Casimir bounds for spins 1 on a decagonal bipyramid

All 12 sites have spin s = 1. H = Σ J Sᵢ·Sⱼ over 30 bonds:
J = 3 on 1–2, 1–10, 2–3, 3–4, 4–5, 5–6, 6–7, 7–8, 8–9, 9–10
J = 2 on 1–11, 1–12, 2–11, 2–12, 3–11, 3–12, 4–11, 4–12, 5–11, 5–12, 6–11, 6–12, 7–11, 7–12, 8–11, 8–12, 9–11, 9–12, 10–11, 10–12
Bound E₀, the lowest of its 531,441 energies, by splitting H into solvable pieces.

Bounds are rounded outwards (lower ones down, upper ones up). Gaps, the slack and its shares come from the printed numbers.

If H is a sum of pieces, E₀ is at least the sum of their lowest eigenvalues. S(A) sums the spins on the sites A, so S(A)² = Σ s(s+1) + 2Σ Sᵢ·Sⱼ. Two such spins of sizes a and b, coupled to c (written a ⊗ b → c), have S(A)·S(B) = [c(c+1) − a(a+1) − b(b+1)]/2. Images are under the 40 symmetries generated by (2 10)(3 9)(4 8)(5 7), (11 12) and (1 2 3 4 5 6 7 8 9 10).

Minimizing each bond, E₀ ≥ −10×3×1×(1 + 1) − 20×2×1×(1 + 1) = −140. That would need S₁₁·S(1…10) = −10×2 = −20, below its minimum −11.

A star is a site with some of its neighbours. A linear program shares the couplings among stars:
  0.5 S₁₁·S(1…10) ≥ −0.5×1×(10 + 1) = −5.5; likewise S₁₂·S(1…10)
  1.5 S₁·S(2,10,11,12) ≥ −1.5×1×(4 + 1) = −7.5 [10 images]
Pairs in several pieces get their full J: 2×1.5 = 3 on 1–2; 1.5 + 0.5 = 2 on 1–11 (and pairs equivalent by symmetry). So E₀ ≥ −2×5.5 − 10×7.5 = −86. No weights do better: ⟨Sᵢ·Sⱼ⟩ = −1.4 on 1–2; −1.1 on 1–11 (and images) obeys all such inequalities at this energy. But it makes S(1,2,11)² = 6 + 2×(−1.4 − 2×1.1) = −1.2, below its minimum 0.

Adding triangles:
  0.5 S₁·S(2,10) ≥ −0.5×1×(2 + 1) = −1.5 [10 images]
  0.5 S(1,2,11)² ≥ 0 [20 images]
Pairs in several pieces get their full J: 2×1 + 2×0.5 = 3 on 1–2; 2×1 = 2 on 1–11 (and pairs equivalent by symmetry). Subtract the squares' s(s+1) terms, 30×2 = 60. So E₀ ≥ −10×1.5 − 60 = −75. Bicliques such as S(11,12)·S(1…10) gain nothing.

S(A)², S(B)² and S(A)·S(B) commute, so mixed pieces are solvable too, bonded or not:
  0.9 S₁·S(2,10,11,12) + 0.15 S(2,10,11,12)² is least at 1 ⊗ 3 → 2: 0.9×(−4) + 0.15×12 = −1.8 [10 images]
  0.3 S₁·S(2,10,11) + 0.05 S(2,10,11)² is least at 1 ⊗ 3 → 2: 0.3×(−4) + 0.05×12 = −0.6 [20 images]
  −0.5 S₁·S₃ ≥ −0.5×1×1 = −0.5; likewise S₁·S₉, S₂·S₄, S₂·S₁₀, S₃·S₅, S₄·S₆, S₅·S₇, S₆·S₈, S₇·S₉ and S₈·S₁₀
  −3 S₁₁·S₁₂ ≥ −3×1×1 = −3
Pairs in several pieces get their full J: 2×0.9 + 4×0.3 = 3 on 1–2; 0.3 + 2×0.1 − 0.5 = 0 on 1–3; 0.9 + 3×0.3 + 2×0.1 = 2 on 1–11; 10×0.3 − 3 = 0 on 11–12 (and pairs equivalent by symmetry). Subtract the squares' s(s+1) terms, 9×2 = 18. So E₀ ≥ −10×1.8 − 20×0.6 − 10×0.5 − 3 − 18 = −56.

Any state's mean energy bounds E₀ from above. A collinear state with 2, 4, 6, 8, 10 down frustrates 1–11, 1–12, 3–11, 3–12, 5–11, 5–12, 7–11, 7–12, 9–11, 9–12 and gives −10×3 − 10×2 + 10×2 = −30. In a coupled state Sᵢ acts as gᵢS(A) (projection theorem), with g = 1 at first. Joining A to B adds the energy K times the product S(A)·S(B), where K = Σ J gᵢgⱼ over the bonds between them:
  Align S(1,3) to 2: g = 1/2.
  Align S(2,10) to 2: g = 1/2.
  Align S(4,6) to 2: g = 1/2.
  Align S(7,9) to 2: g = 1/2.
  Align S(11,12) to 2: g = 1/2.
  S(7,9) with S₈, 2 ⊗ 1 → 1: product (2 − 6 − 2)/2 = −3, K = 2×3×(1/2) = 3, energy −9; g scales by (6 − 3)/2 = 3/2 and −1/2.
  S(1,3) with S(7,8,9), 2 ⊗ 1 → 3: product (12 − 6 − 2)/2 = 2, K = 0, energy 0; g scales by (6 + 2)/12 = 2/3 and 1/3.
  S(4,6) with S₅, 2 ⊗ 1 → 1: product (2 − 6 − 2)/2 = −3, K = 2×3×(1/2) = 3, energy −9; g scales by (6 − 3)/2 = 3/2 and −1/2.
  S(2,10) with S(4,5,6), 2 ⊗ 1 → 3: product (12 − 6 − 2)/2 = 2, K = 0, energy 0; g scales by (6 + 2)/12 = 2/3 and 1/3.
  S(2,4,5,6,10) with S(11,12), 3 ⊗ 2 → 3: product (12 − 12 − 6)/2 = −3, K = 4×2×(1/3)×(1/2) + 4×2×(1/4)×(1/2) + 2×2×(−1/6)×(1/2) = 2, energy −6; g scales by (12 − 3)/12 = 3/4 and 1/4.
  S(1,3,7,8,9) with S(2,4,5,6,10,11,12), 3 ⊗ 3 → 0: product (0 − 12 − 12)/2 = −12, K = 3×3×(1/4)×(1/3) + 4×2×(1/8)×(1/3) + 3×(3/16)×(1/3) + 3×(3/16)×(1/4) + 4×2×(1/8)×(1/4) + 2×2×(−1/6)×(1/8) + 3×(1/4)×(1/4) = 113/64, energy −21.1875.
So E₀ ≤ −2×9 − 6 − 21.1875 = −45.1875, with S = 0.

method | certified E₀ | relative gap to −49.791
30 bonds | ≥ −140.000 | 181%
+ 2136 stars | ≥ −86.000 | 73%
+ 20 triangles | ≥ −75.000 | 51%
+ 1043 bicliques | ≥ −75.000 | 51%
41 pieces as above | ≥ −56.000 | 12%
SDP, ⟨O†O⟩ ≥ 0 for O linear in the spins (7 moments, <0.1 s) | ≥ −73.334 | 47%
SDP, O quadratic (122 moments, 0.1 s) | ≥ −51.061 | 2.6%
collinear | ≤ −30.000 | 40%
coupled | ≤ −45.187 | 9.2%
matrix-product state (80 multiplets kept, S = 0, 1 s) | ≤ −49.791 | 0

Uncertified ⟨Sᵢ·Sⱼ⟩, averaged over images, in the matrix-product state (coupled state in brackets): −1.260 (−1.106) on 1–2, −0.300 (−0.300) on 1–11. The last split's slack, −49.791 + 56 = 6.209, divides among its pieces by how far their means in that state (from unrounded correlations) exceed their minima:
piece | mean | minimum | share with images
0.9 S₁·S(2,10,11,12) + 0.15 S(2,10,11,12)² | −1.42 | −1.8 | 61%
0.3 S₁·S(2,10,11) + 0.05 S(2,10,11)² | −0.523 | −0.6 | 25%
−0.5 S₁·S₃ | −0.414 | −0.5 | 14%
−3 S₁₁·S₁₂ | −3 | −3 | 0%